Building the Kantorovich potential of six electrons on 11 sites of a honeycomb lattice

A finite lattice model has six electrons, at most one per site. Along two unit vectors at 60°, the sites are A (1,0), B (1,1), C (2,1), D (0,2), E (2,2), F (3,2), G (0,3), H (1,3), J (3,3), K (1,4), L (0,5):

  A
   B C
  D   E F
   G H   J
      K
     L

The Coulomb pair energy 60/r is rounded to w = 60, 35, 30, 23, 20, 17, 17, 15, 14, 13 at squared distances r² = 1, 3, 4, 7, 9, 12, 13, 16, 19, 21. The mean occupations are ρ = A 0.25, B 0.35, C 0.45, D 0.35, E 0.55, F 0.75, G 0.4, H 0.55, J 0.95, K 0.7, L 0.7. A plan is a mixture of configurations (lists of occupied sites) with these means, and V is the least mean repulsion of any plan. No quantum state with these occupations has less.

The pair energies are
   B  C  D  E  F  G  H  J  K  L
A 60 35 35 23 17 23 20 14 15 13
B    60 60 35 23 35 30 17 20 17
C       35 60 35 30 35 23 23 17
D          30 20 60 35 17 23 20
E             60 35 60 35 35 23
F                23 35 60 30 20
G                   60 20 35 30
H                      30 60 35
J                         35 23
K                            60

Given any potential u on the sites, call a configuration's repulsion minus its sum of u its net energy. If c is the lowest of the 462 net energies, averaging gives V ≥ c + Σ u_i ρ_i. Start from the Hartree potential Σ_{j≠i} w_ij ρ_j, rounded: u = A 128, B 172, C 182, D 167, E 221, F 189, G 187, H 222, J 155, K 193, L 147. The lowest are ACDFHK, ACDFHL, ADEFHL, BEFGKL, with c = 453 − 128 − 182 − 167 − 189 − 222 − 193 = −628, so V ≥ −628 + 1078 = 450.

If every lowest configuration has at most k electrons in a set S, but ρ(S) > k, raising u on S by δ gains δ(ρ(S) − k), until a fuller configuration ties. Each step scans many sets for an S with a large gain. It lists the configurations that are lowest, then one that ties with them soonest and its present net energy.
1. S = EFHJKL has ρ = 4.2 but gets at most 4 from ACDFHK, ACDFHL, ADEFHL, BEFGKL. BEFHJL has 5 there, at 503 − 172 − 221 − 189 − 222 − 155 − 147 = −603, so δ = 25. Now u = (128, 172, 182, 167, 246, 214, 187, 247, 180, 218, 172), c = −728, V ≥ 455.
2. S = CJK has ρ = 2.1 but gets at most 1 from ADEFHL, BEFGKL, BEFHJL. CDFHJL has 2 there, at 440 − 182 − 167 − 214 − 247 − 180 − 172 = −722, so δ = 6. Now u = (128, 172, 188, 167, 246, 214, 187, 247, 186, 224, 172), c = −734, V ≥ 461.6.
3. S = AFJK has ρ = 2.65 but gets 2 from BEFGKL, BEFHJL, CDFHJL. ADEHJK has 3 there, at 467 − 128 − 167 − 246 − 247 − 186 − 224 = −731, so δ = 3. Now u = (131, 172, 188, 167, 246, 217, 187, 247, 189, 227, 172), c = −740, V ≥ 463.55.
4. S = ABCFJKL has ρ = 4.15 but gets at most 4 from ADEHJK, BEFGJK, BEFGKL, BEFHJL, CDFHJL. ACFHJK has 5 there, at 467 − 131 − 188 − 217 − 247 − 189 − 227 = −732, so δ = 8. Now u = (139, 180, 196, 167, 246, 225, 187, 247, 197, 235, 180), c = −772, V ≥ 464.75.
5. S = ADEJKL has ρ = 3.5 but gets 3 from ACFHJK, ACFHJL, ACFHKL, BEFGJK, BEFGKL, BEFHJL, CDFHJL. ADEFKL has 5 there, at 424 − 139 − 167 − 246 − 225 − 235 − 180 = −768, so δ = 4/2 = 2. Now u = (141, 180, 196, 169, 248, 225, 187, 247, 199, 237, 182), c = −778, V ≥ 465.75.
6. S = CEFGHJKL has ρ = 5.05 but gets at most 5 from ACFHJK, ACFHJL, ACFHKL, ADEFKL, AEFGKL, BEFGJK, BEFGKL, BEFHJL, BEFJKL, BEGJKL, BEHJKL, CDFHJL. CEGJKL has 6 there, at 484 − 196 − 248 − 187 − 199 − 237 − 182 = −765, so δ = 13. Now u = (141, 180, 209, 169, 261, 238, 200, 260, 212, 250, 195), c = −843, V ≥ 466.4.
7. S = ADEJ has ρ = 2.1 but gets at most 2 from ACFHJK, ACFHJL, ACFHKL, AEFGKL, BEFGJK, BEFGKL, BEFHJL, BEFJKL, BEGJKL, BEHJKL, CDFHJL, CEGJKL, CFHJKL. AEFGJK has 3 there, at 460 − 141 − 261 − 238 − 200 − 212 − 250 = −842, so δ = 1. Now u = (142, 180, 209, 170, 262, 238, 200, 260, 213, 250, 195), c = −845, V ≥ 466.5.
8. S = DK has ρ = 1.05 but gets at most 1 from ACFHJK, ACFHJL, AEFGJK, AEFGKL, BEFGJK, BEFHJL, BEFJKL, BEGJKL, BEHJKL, CDFHJL, CEGJKL. CDFHJK has 2 there, at 496 − 209 − 170 − 238 − 260 − 213 − 250 = −844, so δ = 1. Now u = (142, 180, 209, 171, 262, 238, 200, 260, 213, 251, 195), c = −846, V ≥ 466.55.
9. S = FGHJKL has ρ = 4.05 but gets 4 from ACFHJK, AEFGJK, AEFGKL, BEFGJK, BEFJKL, BEGJKL, BEHJKL, CDFHJK, CDFHJL, CEGJKL. CFHJKL has 5 there, at 521 − 209 − 238 − 260 − 213 − 251 − 195 = −845, so δ = 1. Now u = (142, 180, 209, 171, 262, 239, 201, 261, 214, 252, 196), c = −850, V ≥ 466.6.

The lowest configurations can now be mixed into ρ, and such a plan attains the bound:
probability | configuration | repulsion | sum of u
0.3 | CDFHJL | 440 | 1290
0.15 | AEFGJK | 460 | 1310
0.15 | BEGJKL | 455 | 1305
0.1 | BEHJKL | 515 | 1365
0.05 | ACFHJK | 467 | 1317
0.05 | AEFGKL | 442 | 1292
0.05 | BEFGJK | 498 | 1348
0.05 | BEFJKL | 493 | 1343
0.05 | CDFHJK | 496 | 1346
0.05 | CFHJKL | 521 | 1371
Hence V = 0.3·440 + 0.15·460 + 0.15·455 + 0.1·515 + 0.05·467 + 0.05·442 + 0.05·498 + 0.05·493 + 0.05·496 + 0.05·521 = 466.6, which is 72.04 below the mean field, Σ_{i<j} w_ij ρ_i ρ_j ≈ 538.64. Relative to that 72.04, the gap was 23% initially, 6.9% after step 2, 1.2% after step 5, 0.14% after step 7 and 0.069% after step 8.

An error in the potential leaves the bound valid, at this price:
change | a lowest configuration | change in c | change in Σ u_i ρ_i | loss
u_J + 5 | ACFHJK | −5 | 4.75 | 0.25
u_J − 5 | AEFGKL | 0 | −4.75 | 4.75
u_K + 5 | ACFHJK | −5 | 3.5 | 1.5
u_K − 5 | CDFHJL | 0 | −3.5 | 3.5
u_E + 5 | AEFGJK | −5 | 2.75 | 2.25
u_E − 5 | ACFHJK | 0 | −2.75 | 2.75
u_C + 5 | ACFHJK | −5 | 2.25 | 2.75
u_C − 5 | AEFGJK | 0 | −2.25 | 2.25